Building Bazley's bound for ¹A₁′, ³E′ and ¹E′ in He₃H⁵⁺ (centred triangle, R = 1.25 bohr)

Two electrons move in the continuum around fixed nuclei: He(1), He(2) and He(3) form an equilateral triangle, at a distance R from H at its centre, where R = 1.25. In atomic units Ĥ = h₁ + h₂ + 1/r₁₂, with h = −∇²/2 − 1/r_H − 2/r_He(1) − 2/r_He(2) − 2/r_He(3). Energies omit the nuclear repulsion, 3·2/1.25 + 3·4/2.165 ≈ 10.343. The point group is D3h, with H at (0, 0, 0), He(1) at (1.25, 0, 0), He(2) at (−0.63, 1.08, 0) and He(3) at (−0.63, −1.08, 0). In each of the sectors ¹A₁′ (totally symmetric), ³E′ (transforming like x) and ¹E′, the levels are E₀ ≤ E₁ ≤ …, with each multiplet counted once. Which configurations carry the lower bound on E₀?

Bounds are rounded outwards (lower ones down, upper ones up). Gaps and percentages come from the printed numbers.

The states of h below −1.17 are counted by the eigenvalues above 1 of its Birman–Schwinger kernel. Expanding that in 2024 Sturmians, with a bound on the rest, shows that eigenvalue number 29 is at most 0.974, so there are only 28: 6×a₁′ + 6×e′ + 3×a₂″ + 3×e″ + a₂′. Gaussian orbitals |i⟩ approximate those, and e′ + a₁′ + e″ more, marked °, allow for correlation. Bounds on their residuals prove h ≥ Σ eᵢ|i⟩⟨i| − 1.17(1 − P), where P projects on all 33. These are the main ones used below, with their radius about the centre of charge, their mean inverse distance from each kind of centre (which shows where they sit) and their e:

orbital | √⟨r²⟩ | ⟨1/r_H⟩ | ⟨1/r_He(1)⟩ | e
1a₁′ | 1.11 | 1.28 | 0.92 | −5.285
1e′ | 1.40 | 0.82 | 1.05 | −4.490
2a₁′ | 1.51 | 1.24 | 0.84 | −3.142
1a₂″ | 1.57 | 0.80 | 0.61 | −3.054
2e′ | 1.8 | 0.67 | 0.64 | −2.640
3a₁′ | 2.2 | 0.55 | 0.54 | −2.314
3e′ | 2.7 | 0.49 | 0.48 | −2.020
6e′ | 4.5 | 0.32 | 0.30 | −1.207
7e′° | 2.6 | 0.73 | 0.79 | −0.699

Without repulsion a configuration has its bare energy, the sum of its e. A state with an electron outside P is only known to lie above −5.285 − 1.17 = −6.455, a ceiling on every bound from these orbitals. Bazley's projection restores part of the repulsion: by Cauchy–Schwarz, 1/r₁₂ is at least the operator that is (Q r₁₂ Q)⁻¹ on a set Q of configurations and 0 elsewhere, so that replacement lowers every level. A bound is set either by an eigenvalue of the matrix inside Q or by something left outside. Q starts from the lowest configuration. Each later step adds the lowest one outside if that holds the bound down, and otherwise the one that gains most at that step. The first few give a certificate: with their bare energies D on a diagonal and a rounded matrix M ≥ Q r₁₂ Q, completing squares in D + M⁻¹ − x leaves as many negative ones as there are eigenvalues below x. That is done with the exact M⁻¹ and shown rounded, without terms under 0.0005, and rounding M and x can leave it a little below the table's row for the same configurations. The conclusions use each table's last row, and not these short certificates.

¹A₁′ has 7·8/2 (a₁′⊗a₁′) + 7·8/2 (e′⊗e′) + 3·4/2 (a₂″⊗a₂″) + 4·5/2 (e″⊗e″) + 1·2/2 (a₂′⊗a₂′) = 73 configurations. From above, 128 correlated Gaussians give −9.7567, which leaves 0.8133 to recover from bare (1a₁′)².

added to Q | its bare energy | bound set by | E₀ ≥ | recovered
(1a₁′)² | −5.285 − 5.285 = −10.570 | Q's matrix | −9.876 | 85.3%
(1e′)² | −4.490 − 4.490 = −8.980 | Q's matrix | −9.841 | 89.6%
1a₁′ 2a₁′ | −5.285 − 3.142 = −8.427 | Q's matrix | −9.822 | 92.0%
(2a₁′)² | −3.142 − 3.142 = −6.284 | Q's matrix | −9.817 | 92.6%
1a₁′ 3a₁′ | −5.285 − 2.314 = −7.599 | Q's matrix | −9.812 | 93.2%
(1a₂″)² | −3.054 − 3.054 = −6.108 | Q's matrix | −9.810 | 93.4%
1e′ 3e′ | −4.490 − 2.020 = −6.510 | Q's matrix | −9.807 | 93.8%
all 73 |  | Q's matrix | −9.790 | 95.9%

For the first three, with x = −9.823:

rows of M | rows of M⁻¹, to four decimals | diagonal of D + M⁻¹ − x
1.441  −0.425  0.356 | 0.7792  0.1910  −0.1171 | 0.0322
−0.425  1.457  −0.451 | 0.1910  0.7973  0.1786 | 1.6403
0.356  −0.451  1.633 | −0.1171  0.1786  0.6872 | 2.0832

The quadratic form is about 2.083(v₃ − 0.056v₁ + 0.086v₂)² + 1.625(v₂ + 0.124v₁)² + 0.0008v₁². Outside Q nothing is below 1a₁′ 3a₁′ at −7.599, so E₀ ≥ −9.823, against the table's −9.822.

³E′ has 7·7 (a₁′⊗e′) + 7·6/2 (e′⊗e′) + 7·1 (e′⊗a₂′) + 3·4 (a₂″⊗e″) + 4·3/2 (e″⊗e″) = 95 configurations. From above, 128 correlated Gaussians give −9.2126, which leaves 0.5624 to recover from bare 1a₁′ 1e′.

added to Q | its bare energy | bound set by | E₀ ≥ | recovered
1a₁′ 1e′ | −5.285 − 4.490 = −9.775 | Q's matrix | −9.262 | 91.2%
1e′ 2a₁′ | −4.490 − 3.142 = −7.632 | Q's matrix | −9.244 | 94.4%
1e′ 2e′ | −4.490 − 2.640 = −7.130 | Q's matrix | −9.238 | 95.5%
1a₁′ 3e′ | −5.285 − 2.020 = −7.305 | Q's matrix | −9.235 | 96.0%
2a₁′ 3e′ | −3.142 − 2.020 = −5.162 | Q's matrix | −9.234 | 96.2%
1a₁′ 6e′ | −5.285 − 1.207 = −6.492 | Q's matrix | −9.233 | 96.4%
1e′ 7e′° | −4.490 − 0.699 = −5.189 | Q's matrix | −9.232 | 96.6%
all 95 |  | Q's matrix | −9.226 | 97.6%

For the first three, with x = −9.239:

rows of M | rows of M⁻¹, to four decimals | diagonal of D + M⁻¹ − x
1.947  −0.420  −0.234 | 0.5437  0.1084  0.0555 | 0.0077
−0.420  2.060  0.089 | 0.1084  0.5080  −0.0094 | 2.1150
−0.234  0.089  2.119 | 0.0555  −0.0094  0.4784 | 2.5874

The quadratic form is about 2.587(v₃ + 0.021v₁ − 0.004v₂)² + 2.115(v₂ + 0.051v₁)² + 0.0009v₁². Outside Q nothing is below 1a₁′ 2e′ at −7.925, so E₀ ≥ −9.239, against the table's −9.238.

¹E′ has 7·7 (a₁′⊗e′) + 7·8/2 (e′⊗e′) + 7·1 (e′⊗a₂′) + 3·4 (a₂″⊗e″) + 4·5/2 (e″⊗e″) = 106 configurations. From above, 128 correlated Gaussians give −8.9433, which leaves 0.8317 to recover from bare 1a₁′ 1e′.

added to Q | its bare energy | bound set by | E₀ ≥ | recovered
1a₁′ 1e′ | −5.285 − 4.490 = −9.775 | Q's matrix | −9.032 | 89.3%
1a₁′ 3e′ | −5.285 − 2.020 = −7.305 | Q's matrix | −9.019 | 90.9%
1e′ 2e′ | −4.490 − 2.640 = −7.130 | Q's matrix | −9.014 | 91.5%
1e′ 3a₁′ | −4.490 − 2.314 = −6.804 | Q's matrix | −9.009 | 92.1%
1a₁′ 6e′ | −5.285 − 1.207 = −6.492 | Q's matrix | −9.005 | 92.6%
(1e′)² | −4.490 − 4.490 = −8.980 | Q's matrix | −9.003 | 92.8%
1a₁′ 2e′ | −5.285 − 2.640 = −7.925 | Q's matrix | −9.001 | 93.1%
all 106 |  | Q's matrix | −8.985 | 95.0%

For the first three, with x = −9.015:

rows of M | rows of M⁻¹, to four decimals | diagonal of D + M⁻¹ − x
1.347  −0.276  −0.165 | 0.7647  0.0753  0.0561 | 0.0047
−0.276  2.717  0.114 | 0.0753  0.3763  −0.0145 | 2.0863
−0.165  0.114  2.095 | 0.0561  −0.0145  0.4825 | 2.3675

The quadratic form is about 2.368(v₃ + 0.024v₁ − 0.006v₂)² + 2.086(v₂ + 0.036v₁)² + 0.0006v₁². Outside Q nothing is below (1e′)² at −8.980, so E₀ ≥ −9.015, against the table's −9.014.

Taking out of the full Q every configuration with an orbital of one symmetry lowers the bounds by:

orbitals | ¹A₁′ | ³E′ | ¹E′
a₁′ | 0.780 (to bare (1a₁′)²) | 0.549 (to bare 1a₁′ 1e′) | 0.790 (to bare 1a₁′ 1e′)
e′ | 0.040 | 0.549 (to bare 1a₁′ 1e′) | 0.790 (to bare 1a₁′ 1e′)
a₂″ | 0.004 | 0.001 | 0.004
e″ | 0.001 | 0.001 | 0.004
a₂′ | under 0.001 | under 0.001 | under 0.001

The full bounds took 35 s. In the vector that attains each (uncertified), the slack comes from the projected repulsion and from replacing h by e. Those two parts reach from the unrounded bound up to that vector's own true energy, and so need not add up to the gap to the Gaussians' upper bound. That gap is also given relative to the ionization energy (the ion's ground energy, from a separate trial function, less this level's upper bound: −5.284 + 9.756 = 4.472 for ¹A₁′, −5.284 + 9.212 = 3.928 for ³E′, −5.284 + 8.943 = 3.659 for ¹E′).

sector | leading weights | true − projected repulsion | ⟨h₁ + h₂⟩ − bare | gap
¹A₁′ | (1a₁′)² 0.971, (1e′)² 0.020, 1a₁′ 2a₁′ 0.0066 | 0.7664 − 0.7279 = 0.0385 | 0.0025 | 0.0333 (0.74%)
³E′ | 1a₁′ 1e′ 0.995, 1e′ 2a₁′ 0.0031, 1e′ 2e′ 0.00058 | 0.5511 − 0.5393 = 0.0118 | 0.0024 | 0.0134 (0.34%)
¹E′ | 1a₁′ 1e′ 0.887, (1e′)² 0.107, 1a₁′ 3e′ 0.0019 | 0.7450 − 0.6919 = 0.0531 | 0.0025 | 0.0417 (1.1%)